Testing a bound from the variance for a well between two plateaus

A particle on the line has H = −d²/dx² + V with V = 12 tanh⁴x − (1/2) tanh²x − 9 tanh x (ħ²/2m = 1). E₀ is its lowest energy. Put t = tanh x ∈ (−1, 1), so that t′ = 1 − t² and V = 12t⁴ − t²/2 − 9t, which tends to 41/2 on the left and 5/2 on the right. The state ψ = φ = e^(5x/2) sech⁴x has mean energy η and variance σ². Let C = η − σ²/(9/4), which is Temple's formula with the gap above φ in the Rosen–Morse problem whose lowest state is φ. Prove or refute the claim E₀ ≥ C.

Bounds are rounded outwards (lower ones down, upper ones up), energy variances are rounded up, and in the proof C is rounded towards E₀. Percentages come from the rounded numbers as printed.

For ψ = φ = e^(5x/2) sech⁴x, (H + 9/4)ψ = (12t⁴ − 41t²/2 + 11t)φ. Averaging over the normalized φ², (n + 8)⟨tⁿ⁺¹⟩ = n⟨tⁿ⁻¹⟩ + 5⟨tⁿ⟩, so ⟨t⟩ = 5/8, ⟨t²⟩ = 11/24, ⟨t³⟩ = 17/48, ⟨t⁴⟩ = 151/528, ⟨t⁵⟩ = 167/704, ⟨t⁶⟩ = 425/2112 and ⟨t⁸⟩ = 641/4224. Then
  (ψ, (H + 9/4)ψ) = ⟨12t⁴ − 41t²/2 + 11t⟩ = 151/44 − 451/48 + 55/8 = 481/528
  ‖(H + 9/4)ψ‖² = ⟨144t⁸ − 492t⁶ + 264t⁵ + 1681t⁴/4 − 451t³ + 121t²⟩ = 1923/88 − 17425/176 + 501/8 + 253831/2112 − 7667/48 + 1331/24 = 2927/2112
so η = −9/4 + 481/528 = −707/528 and σ² = 2927/2112 − (481/528)² < 0.556. Exactly, σ² = 155003/278784, so C = −707/528 − (155003/278784)/(9/4) < −1.586. Temple's inequality would need a proof that the rest of the spectrum lies above −707/528 + 9/4 = 481/528.

For real W(x), integrating ‖ψ′ + Wψ‖² by parts gives H = A†A + U, with A = d/dx + W and U = V + W′ − W². As A†A ≥ 0, E₀ ≥ inf U, and a number lies under U if the difference can be written with no negative term. With W = kt² + bt + a, U = (12 − k²)t⁴ − (2bk + 2k)t³ − (2ak + b² + b + 1/2)t² + (−2ab + 2k − 9)t + b − a², and inf U is largest near a = −1.59, b = 1.07 and k = 2.45. For W = 12t²/5 + 11t/10 − 8/5,
  W′ = −24t³/5 − 11t²/10 + 24t/5 + 11/10 and W² = 144t⁴/25 + 132t³/25 − 647t²/100 − 88t/25 + 64/25
  U = 156t⁴/25 − 252t³/25 + 487t²/100 − 17t/25 − 73/50
  U + 38/25 = (156/25)(t² − 21t/26 + 1/16)² + (1/52)(t − 13/10)² + 1/320 ≥ 0
so E₀ ≥ −38/25 = −1.52. That exceeds C, so the claim is true here. From above, E₀ ≤ η.

So −1.520 ≤ E₀ ≤ −1.339, a gap of 6.9% of the zero-point energy (2.63). Numerically (uncertified) E₀ ≈ −1.3976. On the same scale the lower bound misses it by 4.7%, and the upper by 2.2%. C ≈ −1.5861 lies below the numerical E₀ by 7.2% of that scale. The next level is near 2.23, against η ≈ −1.34.